The two lowest S levels of four bosons on a centre of charge 6, by Lehmann's method

Four identical spinless bosons of unit mass and charge −1 move around a fixed charge Z = 6. In the continuum and in atomic units, H = Σᵢ(pᵢ²/2 − 6/rᵢ) + Σᵢ<ⱼ 1/rᵢⱼ. The sector S has L = 0 and even parity, with multiplets at E₁ ≤ E₂ ≤ …. Enclose E₁ and E₂.

Bounds and ranges are rounded outwards (lower ends down, upper ends up), with c and η rounded up. Gaps and the last table's ranges come from the printed numbers.

For a large nuclear charge Z, first-order perturbation theory gives:
order as Z → ∞ | configuration | energy | at Z = 6
1 | 1s⁴ | −(2)Z² + 3.7500Z | −49.50
2 | 1s³2s | −(13/8)Z² + 2.5705Z | −43.08
3 | 1s³3s | −(14/9)Z² + 2.1908Z | −42.86

Lehmann's method needs a proved count of the S levels below some ρ. Bazley's inequality 1/r₁₂ ≥ P(P r₁₂ P)⁻¹P gives solvable Hamiltonians below H, where P projects on pairs from a set of hydrogenic and compact Slater-type orbitals. All omitted orbitals of each l are lowered to the first of them (marked ≥) and feel no repulsion, so the lowest state that uses one is infinitely degenerate, and caps every bound.
orbitals | states | cap (core + omitted orbitals) | E₁ ≥ | E₂ ≥ | E₃ ≥
no repulsion | – | – | −72 | −58.5 | −56
1s–3s | 15 | S + ≥4s at −46.641 | −55.139 | −46.988 | −46.641
1s–5s + 2 compact | 148 | S + ≥6s at −44.796 | −53.165 | −45.733 | −44.886
1s–5s + 5 compact | 363 | S + ≥6s at −44.385 | −52.399 | −45.281 | −44.465
1s–5s + 9 compact | 1006 | S + ≥6s at −44.256 | −52.140 | −45.117 | −44.324
1s–5s + 14 compact | 3032 | S + ≥6s at −44.206 | −52.044 | −45.039 | −44.264
1s–5s, 2p + 25 compact | 21620 | S + ≥6s at −44.157 | −51.957 | −44.960 | −44.209

From above, 500 Gaussians exp(−Σ aᵢⱼ rᵢ·rⱼ), projected on S, give E₁ ≤ −51.7726224 and E₂ ≤ −44.84636. E₁ and E₂ are at least 6.8 apart; E₂ and E₃ are at least 0.63 apart. So exactly two levels lie below ρ = −44.209.

If (H − x)(H − ρ)/(H + c) is negative on a j-dimensional trial space, with H + c > 0, at least j levels lie between x and ρ. For normalized Ritz vectors ψᵢ with values Uᵢ, the inverse is needed only on Rᵢ = (H − Uᵢ)ψᵢ, and only from above (Goerisch). Split H into kinetic and potential energy, T + V. In this sector H ≥ −51.957, so a dilation gives 0.72T + V ≥ −51.957/0.72. Hence H + c ≥ 0.28(T + 4) for c = 73.3 ≥ 0.28 × 4 + 51.957/0.72. Heat kernels then give a matrix η ≥ ⟨Rᵢ,(T + 4)⁻¹Rⱼ⟩. As (ρ + c)/0.28 ≤ 104, level i loses about 104ηᵢᵢ/(ρ − Uᵢ) while that is well below the spacings. Otherwise a higher vector's loss can drag down the levels beneath it. The proved bounds solve the whole 2×2 problem, in ball arithmetic.
15 Gaussians (1.9 s):
  U₁ = −51.724, ‖R₁‖² = 310, η₁₁ = 0.0423, proved E₁ ≥ −53.39
  U₂ = −44.775, ‖R₂‖² = 303, η₂₂ = 0.0671, proved E₂ ≥ −52.29
50 Gaussians (8.4 s):
  U₁ = −51.7695, ‖R₁‖² = 96.9, loss ≈ 104 × 0.00308/7.56 = 0.042, proved E₁ ≥ −51.8118
  U₂ = −44.841, ‖R₂‖² = 85.3, loss ≈ 104 × 0.00411/0.632 = 0.68, proved E₂ ≥ −45.501
180 Gaussians (87 s):
  U₁ = −51.77254, ‖R₁‖² = 21.5, loss ≈ 104 × 8.56×10⁻⁵/7.56 = 0.0012, proved E₁ ≥ −51.77373
  U₂ = −44.8462, ‖R₂‖² = 15.6, loss ≈ 104 × 1.33×10⁻⁴/0.637 = 0.022, proved E₂ ≥ −44.8680
500 Gaussians (630 s):
  U₁ = −51.7726224, ‖R₁‖² = 5.28, loss ≈ 104 × 4.90×10⁻⁶/7.56 = 6.7×10⁻⁵, proved E₁ ≥ −51.7726898
  U₂ = −44.84636, ‖R₂‖² = 4.03, loss ≈ 104 × 6.67×10⁻⁶/0.637 = 0.0011, proved E₂ ≥ −44.84746

Lower bounds with 500 Gaussians, and gaps relative to binding energies of about 8.22 and 1.29:
method | E₁ | E₂
comparison Hamiltonian | −51.957 (2.2%) | −44.960 (8.8%)
Lehmann without the weight 1/(H + c) | −52.601 (10%) | −51.05 (481%)
one vector, ρ = the next comparison level | −51.7726953 (0.00089%) | −44.84746 (0.085%)
one vector, ρ = the bound just proved for the level above | −51.7726944 (0.00088%) | −44.84746 (0.085%)
both vectors together | −51.7726898 (0.00082%) | −44.84746 (0.085%)
For E₁, moving ρ from −44.960 to −44.209 by including the higher vector narrows the gap by a factor of 1.1.

The S continuum starts at the lowest S level of three bosons, which a separate calculation puts in [−43.551622, −43.551613]. The best enclosures follow, with each binding energy also written as 4.5/ν². The last two columns are the trial states', and uncertified.
i | Eᵢ | Eᵢ − E₁ | binding | ν | ⟨Σrᵢ⟩ | repulsion
1 | [−51.7726898, −51.7726224] | 0 | [8.221000, 8.221077] | [0.7398469, 0.7398505] | 1.24 | 17.96
2 | [−44.84746, −44.84636] | [6.9251, 6.9264] | [1.2947, 1.2959] | [1.86346, 1.86433] | 2.61 | 11.90